Two electrons on a 3-sphere, between two solvable couplings

Two electrons on the surface of a 3-sphere in ℝ⁴ have H = −½(∇₁² + ∇₂²) + V, with V = 5/r along the chord r, for unit radius. For a radius of 5 bohr the energy is E/25 hartree. E is the lowest level of symmetry ¹S, whose states are functions of r alone.

Bounds are rounded outwards (lower ones down, upper ones up), and λ's fraction of the way between the solvable couplings is rounded down. Relative errors come from the printed numbers.

Write the state as f(r) times the free state with orbital momenta 0 and 0. On f, H = K + V, and means ⟨…⟩ have the weight r²(4 − r²)^(1/2) on [0, 2]. Here Krᵏ = ¼k(k + 4) rᵏ − k(k + 1) rᵏ⁻². With V = λ/r and ε = E, f = Σcₖrᵏ needs k(k + 1)cₖ = λcₖ₋₁ + [¼(k − 2)(k + 2) − ε]cₖ₋₂, with c₀ = 1.

To end at degree 2 the series needs ε = 3, and then c₁ = (1/2)λ, c₂ = −1/2 + (1/12)λ² and c₃ = −(11/96)λ + (1/144)λ³. The largest zero of c₃, λ² = 33/2, λ ≈ 4.06202, gives the nodeless ground state f ≈ 1 + 2.031r + 0.8750r².

To end at degree 3 the series needs ε = 21/4, and then c₁ = (1/2)λ, c₂ = −7/8 + (1/12)λ², c₃ = −(23/96)λ + (1/144)λ³ and c₄ = 63/640 − (41/1920)λ² + (1/2880)λ⁴. The largest zero of c₄, λ² = 123/4 + √(10593/16), λ ≈ 7.51536, gives likewise f ≈ 1 + 3.758r + 3.832r² + 1.147r³.

ε(λ) is concave, being a minimum of linear functions, and λ = 5 lies at least 0.27161 of the way from 4.06202 to 7.51536, so ε ≥ 3 + 0.27161 × 9/4 ≥ 3.611. The two exact states, used as trial states, give the tangents 3 + 0.93798 × 0.67541 ≤ 3.6336 and 21/4 − 2.51536 × 0.63320 ≤ 3.6573, whose slopes are their means of 1/r.

At λ = 5 itself, take ε = 3.51, the best from a scan, and stop at degree 3, working with exact coefficients and rounding only for display:
f ≈ 1 + 2.5r + 1.4983r² + 0.15347r³
(K + V − 3.51)f ≈ 0.003211r² + 0.2670r³.
Both are positive, so Barta gives ε ≥ 3.51.
With 4.07 and degree 2:
f ≈ 1 + 2.5r + 1.405r²
(K + V − 4.07)f ≈ −0.02500r − 1.503r².
Their signs differ everywhere, so the mean energy is lower and ε ≤ 4.07.

⟨Krᵏ⟩ = 0 and ⟨r⟩ = μ = (64/15)/π ≈ 1.358122 give ⟨r²⟩ = 2, ⟨r³⟩ = (16/7)μ, ⟨r⁴⟩ = 5, ⟨r⁵⟩ = (128/21)μ and ⟨r⁶⟩ = 14. So Barta's unrounded f has ⟨f²⟩ ≈ 69.692, mean 3.51 + 0.116405 and variance 0.000980. The series ends at degree 3 with one change of sign at λ ≈ 2.240, where the second level is therefore at least 21/4, and it rises with λ, so Temple subtracts 0.000980/(21/4 − 3.626405).

Against the estimate ε ≈ 3.62616551 from 14 powers:
method | ε | relative error
chord | ≥ 3.611 | 0.42%
series of degree 3 | ≥ 3.51 | 3.2%
Temple | ≥ 3.62580 | 0.010%
better tangent | ≤ 3.6336 | 0.21%
series of degree 2 | ≤ 4.07 | 12%
mean of Barta's f | ≤ 3.62641 | 0.0067%
Hence 3.62580 ≤ E ≤ 3.62641.